Weighted cluster bounds for the spinless model with two repulsions on the square lattice of columnar dimers at n = 1/3

Spinless fermions move on an infinite two-dimensional lattice with sites A and B in each cell. Each cell's bonds, with the far end's cell offset in brackets, are of five types:
  α (dimers): A–B, with t = 1, V = 2
  β (between dimers): B–A(1,0), with t = 0.3, V = 0.6
  γ (between dimers): A–A(0,1), B–B(0,1), with t = 0.3, V = 0.6
  δ (farther pairs): A–B(0,1), B–A(0,1), with t = 0, V = 1
  ζ (farther pairs): B–A(1,1), B–A(1,−1), with t = 0, V = 1
Each site has eight bonds.

  H = Σ_bonds [−t T_ij + V n_i n_j],

with T_ij = c†_i c_j + h.c. and n_i = c†_i c_i. There are n = 1/3 fermions per site, or 2/3 per cell, and e is the ground-state energy per site. How well do clusters of 2 to 14 sites bound e from below?

Bounds are rounded outwards (lower ones down, upper ones up), and a tiny safety margin can shift even round values. Unless stated otherwise, gaps and percentages come from the printed numbers.

Single bonds. First write H as a sum of two-site operators h.
  α, 1 per cell: h = −T_12 + 2 n_1 n_2. With N = 0 to 2 fermions the lowest levels are 0, −1 and 2.
  β, 1 per cell: h = −0.3 T_12 + 0.6 n_1 n_2. The levels are 0, −0.3 and 0.6.
  γ, 2 per cell: the same h as β.
  δ, 2 per cell: h = n_1 n_2. The levels are 0, 0 and 1.
  ζ, 2 per cell: the same h as δ.
The minima add, so e ≥ [−1 − 0.3 + 2 × (−0.3) + 2 × (0) + 2 × (0)]/2 = −0.9500.

Upper bounds come from trial states. Uncorrelated sites, filled at random, have energy 13/30. A Hartree–Fock state (densities that differ by up to 0.25 on equivalent sites) gives e ≤ −0.1344. Separate strips holding 13/16 of the bonds, in matrix-product states of bond dimension 120, give e ≤ −0.1432. A gap is the distance from a lower bound to −0.1432, relative to the energy 13/30 + 0.1432 ≈ 0.5765 gained over the uncorrelated sites.

Anderson's clusters. Averaging a ground state over the lattice's symmetries keeps its energy and gives equivalent terms equal means. All sites are equivalent. So if a cluster operator h has the same total coefficient, for each type of term, as one cell of H − μ Σ n_i, then 2e − (2/3)μ = ⟨h⟩, which is at least the lowest level λ of h over all sectors of particle number. Each bound has its own best μ, and a cluster's means refer to a mixture of the lowest states of h with the right density. Several clusters (I, II, …) may share h, and then their λ add. In equal sharing, each of them counts once for every symmetric copy that it has per cell. The table gives the lower bound on e when each total is shared equally, and when the shares are optimized. Sites are named by position, so B10 is site B of cell (1,0).
row | sites | shape | bonds | largest sector | equal weights | optimized | gap | seconds
(a) | A00 B00 A01; B00 B01 A10 | triangle; triangle | 1α 1γ 1δ; 1β 1γ 1ζ | 3 | −0.7342 | −0.6334 | 85% | <0.1
(b) | A00 B00 B01 A10 | two triangles | 1α 1β 1γ 1δ 1ζ | 6 | −0.5368 | −0.4653 | 56% | <0.1
(c) | A00 B00 A01 B01 A10 | five triangles | 2α 1β 2γ 2δ 1ζ | 10 | −0.3353 | −0.2832 | 24% | <0.1
(d) | A00 B00 A01 B01 A10 B10 | five triangles, one dangling site | 3α 1β 2γ 2δ 1ζ | 20 | −0.4378 | −0.2771 | 23% | <0.1
(e) | A00 B00 A01 B01 A10 A11 | eight triangles | 2α 2β 3γ 2δ 2ζ | 20 | −0.3518 | −0.2391 | 17% | <0.1
(f) | A00 B00 A01 B01 A02 B02 A11 | ten triangles | 3α 1β 4γ 4δ 2ζ | 35 | −0.3330 | −0.2531 | 19% | <0.1
(g) | A00 B00 A01 B01 A10 B10 A11 B11 | twelve triangles | 4α 2β 4γ 4δ 2ζ | 70 | −0.2702 | −0.2324 | 15% | <0.1
(h) | A00 B00 A01 B01 A02 B02 A10 A11 | 13 triangles | 3α 2β 5γ 4δ 3ζ | 70 | −0.3497 | −0.2220 | 14% | 0.2
(i) | A00 B00 A01 B01 A02 B02 A10 A11 B11 | 14 triangles | 4α 2β 5γ 5δ 3ζ | 126 | −0.3603 | −0.2171 | 13% | 0.3
(j) | A00 B00 A01 B01 A02 B02 A10 A11 A12 | 16 triangles | 3α 3β 6γ 4δ 4ζ | 126 | −0.3530 | −0.2132 | 12% | 0.2
(k) | A00 B00 A01 B01 A02 B02 A10 B10 A11 B11 | 17 triangles | 5α 2β 6γ 6δ 3ζ | 252 | −0.3111 | −0.2139 | 12% | 0.7
(l) | A00 B00 A01 B01 A02 B02 A10 A11 B11 A12 | 18 triangles | 4α 3β 6γ 6δ 4ζ | 252 | −0.3241 | −0.2092 | 11% | 0.4
(m) | A00 B00 A01 B01 A02 B02 A10 B10 A11 B11 A12 B12 | 24 triangles | 6α 3β 8γ 8δ 4ζ | 924 | −0.3448 | −0.1990 | 9.7% | 0.7
(n) | A00 B00 A01 B01 A02 B02 A03 B03 A10 B10 A11 B11 A12 B12 | 29 triangles | 7α 3β 10γ 10δ 5ζ | 3432 | −0.2974 | −0.1935 | 8.7% | 13
(o) | A00 B00 A01 B01 A02 B02 A03 B03 A10 A11 B11 A12 B12 A13 | 30 triangles | 6α 4β 10γ 10δ 6ζ | 3432 | −0.2742 | −0.1925 | 8.6% | 5
With equal weights (d), (e), (h), (i), (j), (k), (l), (m), (n) and (o) each lose to some smaller cluster. Optimized, (e) with 6 sites beats every equal-weight row.

Number the sites as listed, from 1. Row (a) has bonds α 12, γ 13, δ 23 in I and β 13, γ 12, ζ 23 in II. Its optimized weights, at μ = 0, round to
  h on I = −T_12 − 0.49 T_13 + 2 n_1 n_2 + 0.6 n_1 n_3 + 2 n_2 n_3 + 0.59 n_1 + 0.11 n_2 − 0.41 n_3.
  h on II = −0.3 T_13 − 0.11 T_12 + 0.6 n_1 n_3 + 0.6 n_1 n_2 + 2 n_2 n_3 + 0.04 n_1 − 0.26 n_2 − 0.07 n_3.
With 0, 1, 2, … fermions the lowest levels are about 0.00, −0.897, 0.11, 4.89 on I; 0.00, −0.370, 0.31, 2.91 on II. The proved minima give e ≥ [−0.8967 − 0.3701]/2 = −0.6334.

Row (d) has bonds α 12 34 56, β 25, γ 13 24, δ 14 23, ζ 45. Its optimized weights, at μ = 1.38, round to
  h = −0.21 T_12 − 0.45 T_34 − 0.34 T_56 − 0.3 T_25 − 0.25 T_13 − 0.35 T_24 + 1.66 n_1 n_2 + 0.37 n_3 n_4 − 0.03 n_5 n_6 + 0.6 n_2 n_5 + 0.16 n_1 n_3 + 1.04 n_2 n_4 + 0.83 n_1 n_4 + 1.17 n_2 n_3 + 2 n_4 n_5 − 0.69 n_1 − 0.91 n_2 − 0.38 n_3 − 0.94 n_4 − 0.12 n_5 + 0.28 n_6.
The levels are about 0.00, −1.473, −1.475, −1.477, −0.96, 1.15, 5.04. The proved minimum gives e ≥ [−1.4771 + 1.38 × 2/3]/2 ≥ −0.2786. A separate certificate, not shown, has less rounded coefficients, and its own minimum over all particle numbers gives −0.2771.

Row (e) has bonds α 12 34, β 25 46, γ 13 24 56, δ 14 23, ζ 26 45. Its optimized weights, at μ = 1.41, round to
  h = −(T_12 + T_34)/2 − 0.3(T_25 + T_46)/2 − 0.21 T_13 − 0.31 T_24 − 0.08 T_56 + 2(n_1 n_2 + n_3 n_4)/2 + 0.6(n_2 n_5 + n_4 n_6)/2 + 0.18 n_1 n_3 + 1.06 n_2 n_4 − 0.04 n_5 n_6 + 2(n_1 n_4 + n_2 n_3)/2 + 2(n_2 n_6 + n_4 n_5)/2 − 0.71(n_1 + n_3)/2 − 1.6(n_2 + n_4)/2 − 0.51(n_5 + n_6)/2.
The levels are about 0.00, −1.422, −1.421, −1.414, −1.378, 0.98, 4.98. The proved minimum gives e ≥ [−1.4224 + 1.41 × 2/3]/2 = −0.2412. A separate certificate with less rounded coefficients gives −0.2391.

Row (j) has bonds α 12 34 56, β 27 48 69, γ 13 24 35 46 78 89, δ 14 23 36 45, ζ 28 47 49 68. In its certificate, at μ = 1.35, h is the sum over rows of the coefficient times the average of the operators.
operators | equal share | mean at equal shares (uncertified) | optimized coefficient, rounded
T_ij on α bonds, total −1:
  T_12, T_56 | 2/3 | 0.88 | −0.51
  T_34 | 1/3 | 0.08 | −0.49
T_ij on β bonds, total −0.3:
  T_27, T_69 | 2/3 | 0.20 | −0.15
  T_48 | 1/3 | 0.03 | −0.15
T_ij on γ bonds, total −0.6:
  T_13, T_35 | 1/3 | 0.29 | −0.18
  T_24, T_46 | 1/3 | 0.12 | −0.34
  T_78, T_89 | 1/3 | 0.51 | −0.08
n_i n_j on α bonds, total 2:
  n_1 n_2, n_5 n_6 | 2/3 | 0.003 | 1.07
  n_3 n_4 | 1/3 | 0.0002 | 0.93
n_i n_j on β bonds, total 0.6:
  n_2 n_7, n_6 n_9 | 2/3 | 0.13 | 0.32
  n_4 n_8 | 1/3 | 0.01 | 0.28
n_i n_j on γ bonds, total 1.2:
  n_1 n_3, n_3 n_5 | 1/3 | 0.02 | 0.24
  n_2 n_4, n_4 n_6 | 1/3 | 0.01 | 0.86
  n_7 n_8, n_8 n_9 | 1/3 | 0.003 | 0.1
n_i n_j on δ bonds, total 2:
  n_1 n_4, n_4 n_5 | 1/2 | 0.01 | 1.22
  n_2 n_3, n_3 n_6 | 1/2 | 0.01 | 0.78
n_i n_j on ζ bonds, total 2:
  n_2 n_8, n_6 n_8 | 1/2 | 0.04 | 0.95
  n_4 n_7, n_4 n_9 | 1/2 | 0.01 | 1.05
n_i, total −2.7:
  n_1, n_5 | 2/9 | 0.57 | −0.29
  n_2, n_6 | 2/9 | 0.36 | −0.61
  n_3 | 1/9 | 0.07 | −0.3
  n_4 | 1/9 | 0.02 | −0.79
  n_7, n_9 | 2/9 | 0.43 | −0.36
  n_8 | 1/9 | 0.17 | −0.35
The levels are about 0.00, −1.18, −1.329, −1.327, −1.325, −1.331, −1.26, 0.04, 1.39, 5.10. The proved minimum gives e ≥ [−1.3310 + 1.35 × 2/3]/2 = −0.2155. A separate certificate with less rounded coefficients gives −0.2132. Equal weights let ⟨T_12⟩ exceed ⟨T_34⟩ by 0.80, and the optimum brings both to about 0.61.

Reweighting (j) gains 0.1398, or 67% of its gap at equal weights. By the unrounded bounds of separate runs, reweighting only T_ij gives 78% of that gain, only n_i gives 70% and only n_i n_j gives 25%. Reweighting all but T_ij gives 92%, all but n_i gives 88% and all but n_i n_j gives 90%.

The gap 0.0700 of (j) splits among the terms of H by the difference of their uncertified means:
term | coefficient per site | mean in the bound | in the best trial state | part of the gap
T_ij on α bonds | −0.5 | 0.6066 | 0.6453 | −0.0194
T_ij on β bonds | −0.15 | 0.1885 | 0.0657 | 0.0184
T_ij on γ bonds | −0.3 | 0.2811 | 0.2532 | 0.0084
n_i n_j on α bonds | 1 | 0.0018 | 0.0008 | −0.0010
n_i n_j on β bonds | 0.3 | 0.0852 | 0.1031 | 0.0054
n_i n_j on γ bonds | 0.6 | 0.1050 | 0.0983 | −0.0040
n_i n_j on δ bonds | 1 | 0.0663 | 0.0770 | 0.0107
n_i n_j on ζ bonds | 1 | 0.0461 | 0.0975 | 0.0514
These approximate parts add up to 0.0699.

Result: −0.1925 ≤ e ≤ −0.1432, a gap of 8.6%. The lower bound comes from row (o), by a separate certificate that is not shown. The best mean-field energy found, −0.1344, is too high by 0.0088 to 0.0581.